Density-matrix bounds for CaCCH as the C1–C2 bond stretches, (7e, 7o)

The model geometry is linear, with these bond lengths in Å: Ca–C1 2.30; C1–C2 1.23; C2–H 1.08. From there C1–C2 is set to r = 1, 1.23, 1.5, 1.8, 2.1, 2.5 and 3.1 Å, the pieces moving rigidly. At each point H is the Coulomb Hamiltonian of 7 electrons in the 7 natural orbitals of a ²A₁ CASSCF/def2-SVP solution, with 13 inner orbitals (9 a₁, 2 b₁, 2 b₂) kept full. This finite model is defined by its integrals in double precision, and its lower bounds say nothing about the continuum.

Orbitals at 1.23 Å (C2v labels; main atomic weights):
1 (a₁): σ(C1–C2); C1 2p 42%, C2 2p 27%, C2 2s 22%
2 (b₁), 3 (b₂): π(C1–C2); C2 2p 51%, C1 2p 48%
4 (a₁): σ on Ca; Ca 4s 80%, Ca 4p 15%
5 (b₁), 6 (b₂): π*(C1–C2); C1 2p 51%, C2 2p 49%
7 (a₁): σ*(C1–C2); C2 2s 39%, C1 2p 24%, C1 2s 23%

E(r) is H's lowest doublet eigenvalue, in millihartree (mEh) from −752.863 hartree. The correlation energy will mean its depth below Φ, the high-spin determinant of these orbitals with most weight in that state. How do the lower bounds hold up along this path, and what do they prove about its shape?

Energy bounds are rounded outwards (lower ones down, upper ones up). The gaps and percentages that follow come from the printed numbers.

⟨H⟩ is linear in the one- and two-electron density matrices (the moments), so its minimum under conditions that every state obeys is a lower bound, here certified in interval arithmetic. The minimizing moments are called the optimum. With annihilators a, occupations n = a†a and their total N, ⟨B†B⟩ ≥ 0 for any linear combination B of monomials aa (D), a†a† (Q) or a†a (G). For aaa (T1) or a†aa (T2), the three-electron terms cancel in ⟨B†B + BB†⟩ ≥ 0. With S_z = S = 1/2, the sum rules are ⟨X(N↑ − 4)⟩ = ⟨X(N↓ − 3)⟩ = ⟨XS₊⟩ = 0 for X = 1 or a†a.

Full CI gives the trial state Ψ (²A₁), which is numerically exact, so the gaps below are the lower bounds' own slack.
r | natural occupations | weight of Φ | correlation energy | E ≤
1 Å | 1.99 1.97 1.97 1.00 0.03 0.03 0.01 | 0.96 | 70.9 | 68.701
1.23 Å | 1.98 1.94 1.94 1.00 0.06 0.06 0.02 | 0.93 | 99.3 | −99.537
1.5 Å | 1.96 1.88 1.88 1.00 0.12 0.12 0.04 | 0.87 | 142 | −38.138
1.8 Å | 1.92 1.74 1.74 1.00 0.26 0.26 0.08 | 0.73 | 203 | 78.73
2.1 Å | 1.82 1.49 1.49 1.00 0.51 0.51 0.18 | 0.49 | 279 | 161.73
2.5 Å | 1.58 1.21 1.21 1.00 0.79 0.79 0.41 | 0.24 | 404 | 214.032
3.1 Å | 1.30 1.06 1.06 1.00 0.94 0.94 0.70 | 0.08 | 582 | 234.533
At 2.1 Å, 2.5 Å and 3.1 Å, Φ is a poor reference. It may lie well above the Hartree–Fock determinant, which would make the relative gaps there look smaller.

Lower bounds, with each gap as a share of the correlation energy:
r | DQ | DQG | DQG+T1 | DQG+T1+T2
1 Å | −208 (390%) | 66.25 (3.5%) | 67.290 (2.0%) | 68.464 (0.33%)
1.23 Å | −535 (439%) | −103.71 (4.2%) | −102.28 (2.8%) | −100.166 (0.63%)
1.5 Å | −726 (484%) | −46.43 (5.8%) | −43.50 (3.8%) | −39.747 (1.1%)
1.8 Å | −892 (478%) | 65.28 (6.6%) | 70.76 (3.9%) | 75.53 (1.6%)
2.1 Å | −1056 (436%) | 146.61 (5.4%) | 154.08 (2.7%) | 158.46 (1.2%)
2.5 Å | −1252 (363%) | 201.28 (3.2%) | 210.20 (0.95%) | 212.867 (0.29%)
3.1 Å | −1464 (292%) | 229.79 (0.81%) | 234.188 (0.059%) | 234.414 (0.020%)
mean seconds | 0.2 | 0.3 | 0.7 | 4.1

Next is the DQG optimum, uncertified. An eigenvalue is the least value of a condition's mean square over B with coefficients of norm 1 (– if above −10⁻⁵). At 2.1 Å, 2.5 Å and 3.1 Å another doublet is so close that the optimum may resemble a mixture of states.
r | DQG gap | largest difference from Ψ's occupations | T1 eigenvalue | T2 eigenvalue | gap closed by T1
1 Å | 2.451 | 0.0022 | −0.0017 | −0.0021 | 42%
1.23 Å | 4.173 | 0.0064 | −0.0029 | −0.0038 | 34%
1.5 Å | 8.292 | 0.018 | −0.0066 | −0.010 | 35%
1.8 Å | 13.45 | 0.0064 | −0.024 | −0.036 | 41%
2.1 Å | 15.12 | 0.015 | −0.026 | −0.045 | 49%
2.5 Å | 12.752 | 0.072 | −0.071 | −0.099 | 70%
3.1 Å | 4.743 | 0.059 | −0.11 | −0.18 | 93%

At 1.23 Å, Ψ has the leading weights |2221000⟩ 0.934, |2111110⟩ 0.019, |2021200⟩ 0.015 (digits are occupations of that point's natural orbitals, in order). The DQG optimum violates T1, for example on orbitals 2 [π(C1–C2)] and 5 [π*(C1–C2)]. For B = a₅↓a₅↑a₂↓ (braces are anticommutators), {B†, B} = n₂↓n₅↑n₅↓ + (1−n₂↓)(1−n₅↑)(1−n₅↓) = 1 − n₂↓ − n₅↑ − n₅↓ + n₂↓n₅↑ + n₂↓n₅↓ + n₅↑n₅↓ has the mean 0.0008 in Ψ, but −0.0008 in that optimum. Alone, this inequality gains next to nothing.

That optimum also violates T2, for example on orbitals 2, 3 [π(C1–C2)] and 5, 6 [π*(C1–C2)]. Take B₁ = a†₅↓a₆↓a₆↑ and B₂ = a†₂↓a₆↑a₃↓.
rounded mean of | Ψ | DQG
{B₁†, B₁} = (1−n₅↓)n₆↑n₆↓ + n₅↓(1−n₆↑)(1−n₆↓) = n₅↓ − n₅↓n₆↑ − n₅↓n₆↓ + n₆↑n₆↓ | 0.0344 | 0.0362
{B₂†, B₂} = (1−n₂↓)n₃↓n₆↑ + n₂↓(1−n₃↓)(1−n₆↑) | 0.0155 | 0.0154
{B₁†, B₂} = −[n₆↑ + (1−n₆↑)]a†₂↓a†₆↓a₅↓a₃↓ = −a†₂↓a†₆↓a₅↓a₃↓ | 0.0220 | 0.0245
In the last column the cross term's size exceeds the Cauchy–Schwarz limit √(0.0362×0.0154) = 0.0236. For B = 2B₁ − 3B₂, ⟨B†B + BB†⟩ = 4×0.0362 + 9×0.0154 − 12×0.0245 = −0.0106, against 0.0131 in Ψ. Alone, this 2×2 block gains next to nothing.

At 2.1 Å, where the DQG gap is largest in mEh, Ψ has the leading weights |2221000⟩ 0.495, |2021200⟩ 0.109, |2201020⟩ 0.109. The DQG optimum violates T1, for example on orbitals 1 [σ(C1–C2)], 2 [π(C1–C2)], 5 [π*(C1–C2)] and 7 [σ*(C1–C2)]. Take B₁ = a₇↑a₂↓a₁↑ and B₂ = a₅↑a₂↓a₂↑.
rounded mean of | Ψ | DQG
{B₁†, B₁} = n₁↑n₂↓n₇↑ + (1−n₁↑)(1−n₂↓)(1−n₇↑) = 1 − n₁↑ − n₂↓ − n₇↑ + n₁↑n₂↓ + n₁↑n₇↑ + n₂↓n₇↑ | 0.040 | 0.011
{B₂†, B₂} = n₂↑n₂↓n₅↑ + (1−n₂↑)(1−n₂↓)(1−n₅↑) | 0.002 | −0.001
{B₁†, B₂} = [n₂↓ + (1−n₂↓)]a†₁↑a†₇↑a₅↑a₂↑ = a†₁↑a†₇↑a₅↑a₂↑ | −0.005 | −0.017
The last column's −0.001 for B₂ is already impossible, and the cross term makes it worse. For B = B₁ + B₂, ⟨B†B + BB†⟩ = 0.011 − 0.001 − 2×0.017 = −0.024, against 0.032 in Ψ. Alone, this 2×2 block gives E ≥ 146.66, closing 0.3% of the gap.

That optimum also violates T2, for example on orbitals 1 [σ(C1–C2)], 2, 3 [π(C1–C2)], 6 [π*(C1–C2)] and 7 [σ*(C1–C2)]. Take B₁ = a†₂↓a₇↑a₁↑ and B₂ = a†₂↓a₆↑a₃↑.
rounded mean of | Ψ | DQG
{B₁†, B₁} = n₁↑(1−n₂↓)n₇↑ + (1−n₁↑)n₂↓(1−n₇↑) = n₂↓ − n₁↑n₂↓ + n₁↑n₇↑ − n₂↓n₇↑ | 0.015 | 0.011
{B₂†, B₂} = (1−n₂↓)n₃↑n₆↑ + n₂↓(1−n₃↑)(1−n₆↑) | 0.014 | 0.000
{B₁†, B₂} = [(1−n₂↓) + n₂↓]a†₁↑a†₇↑a₆↑a₃↑ = a†₁↑a†₇↑a₆↑a₃↑ | −0.005 | −0.017
In the last column B₂ has a mean square of about zero, which by Cauchy–Schwarz leaves no room for such a cross term. For B = B₁ + B₂, ⟨B†B + BB†⟩ = 0.011 + 0.000 − 2×0.017 = −0.023, against 0.019 in Ψ. Alone, this 2×2 block gives E ≥ 146.64, closing 0.2% of the gap.

At 3.1 Å, Ψ has the leading weights |2111110⟩ 0.089, |2221000⟩ 0.082, |2021200⟩ 0.068. The DQG optimum violates T1, for example on orbitals 2 [π(C1–C2)] and 5, 6 [π*(C1–C2)]. For B = a₆↑a₅↑a₂↑, {B†, B} = n₂↑n₅↑n₆↑ + (1−n₂↑)(1−n₅↑)(1−n₆↑) = 1 − n₂↑ − n₅↑ − n₆↑ + n₂↑n₅↑ + n₂↑n₆↑ + n₅↑n₆↑ has the mean 0.065 in Ψ, but −0.039 in that optimum. Alone, this inequality gains next to nothing.

One point's lower bound and another's upper bound enclose E(3.1 Å) − E(1.23 Å), which the trial energies put at 334.07.
conditions | at least | at most | width over that
DQG | 229.79 − (−99.537) = 329.327 | 234.533 − (−103.71) = 338.243 | 2.7%
DQG+T1 | 234.188 − (−99.537) = 333.725 | 234.533 − (−102.28) = 336.813 | 0.92%
DQG+T1+T2 | 234.414 − (−99.537) = 333.951 | 234.533 − (−100.166) = 334.699 | 0.22%
DQG proves that 1.23 Å is the lowest of these points in this orbital space, whereas DQ cannot rule out 1 Å, 1.5 Å, 1.8 Å, 2.1 Å, 2.5 Å or 3.1 Å.